A ring of 15 squares around 2/5 of a flux quantum

· · A · ·
B C D E ·
F G ○ H I
J K L M N
O · · · ·

A flux f = 2/5 threads the hole ○, and the lettered unit squares are field-free, with Neumann walls. Bound the lowest eigenvalue λ₁ of the continuum magnetic Laplacian.

Bounds, including those on the difference between two levels, are rounded outwards (lower ones down, upper ones up). Gaps and that difference come from the printed bounds.

For an upper bound, let ψ have constant modulus, and let its phase change only across the strips from the hole to the outside: L of length 1; AD, FG and HI of length 2. They add like resistors, to Σ1/length = 5/2, so λ₁ ≤ (4π/5)²/(15×5/2) ≤ 0.169.

From below, split ψ into its means on the squares and a remainder, which costs at least π². That gives 1/λ₁ ≤ 1/a + 1/π², where a is the lowest level of the squares' graph Laplacian, with the phase 4π/5 on KL. Less 0.0553, that matrix has these Gaussian pivots:

square | neighbours | diagonal | pivot
A | D | 0.9447 | 0.945
B | C F | 1.9447 | 1.945
C | B D G | 2.9447 | 2.430
D | A C E | 2.9447 | 1.475
E | D H | 1.9447 | 1.267
F | B G J | 2.9447 | 2.275
G | C F K | 2.9447 | 1.612
H | E I M | 2.9447 | 2.099
I | H N | 1.9447 | 1.468
J | F K O | 2.9447 | 2.287
K | G J L | 2.9447 | 1.482
L | K M | 1.9447 | 1.270
M | H L N | 2.9447 | 1.638
N | I M | 1.9447 | 0.216
O | J | 0.9447 | 0.00028

All 15 are positive, so a > 0.0553 and λ₁ ≥ 0.0549. On Crouzeix–Raviart triangles of diameter h:

h | edges | Liu's bound | linear Ritz | gap/Ritz | time
1 | 102 | 0.0617 | 0.0829 | 26% | 30 ms
1/2 | 384 | 0.0671 | 0.0757 | 11% | 30 ms
1/4 | 1488 | 0.0695 | 0.0730 | 4.8% | 60 ms
1/8 | 5856 | 0.0705 | 0.0720 | 2.1% | 0.2 s

Given Liu's bound on a higher level, Lehmann–Goerisch with quartic elements encloses two.

f | graph bound | given | λ₁ | λ₂ | strips' bound
1/16 | 0.00143 | λ₃ ≥ 0.518 | 0.001867 to 0.001869 | 0.2876 to 0.2877 | π²/2400 ≤ 0.00412
1/8 | 0.00576 | λ₃ ≥ 0.527 | 0.007441 to 0.007442 | 0.2729 to 0.2730 | π²/600 ≤ 0.0165
1/4 | 0.0226 | λ₃ ≥ 0.552 | 0.02924 to 0.02926 | 0.2261 to 0.2262 | π²/150 ≤ 0.0658
3/8 | 0.0489 | λ₃ ≥ 0.573 | 0.06340 to 0.06341 | 0.1715 to 0.1716 | 3π²/200 ≤ 0.149
2/5 | 0.0549 | λ₃ ≥ 0.575 | 0.07122 to 0.07124 | 0.1610 to 0.1611 | 32π²/1875 ≤ 0.169
7/16 | 0.0637 | λ₃ ≥ 0.578 | 0.08285 to 0.08287 | 0.1464 to 0.1465 | 49π²/2400 ≤ 0.202
1/2 | 0.0726 | λ₃ ≥ 0.58 | 0.09486 to 0.09488 | 0.1325 to 0.1326 | 2π²/75 ≤ 0.264

At f = 1/2 they avoid crossing by 0.0376 to 0.0378, and the lower quartic state has these probabilities, in percent and uncertified:

   ·    ·  5.7    ·    ·
12.1  9.5  5.0  1.5    ·
12.6 10.4    ○  0.2 <0.1
13.3  9.7  4.0  0.7  0.2
15.1    ·    ·    ·    ·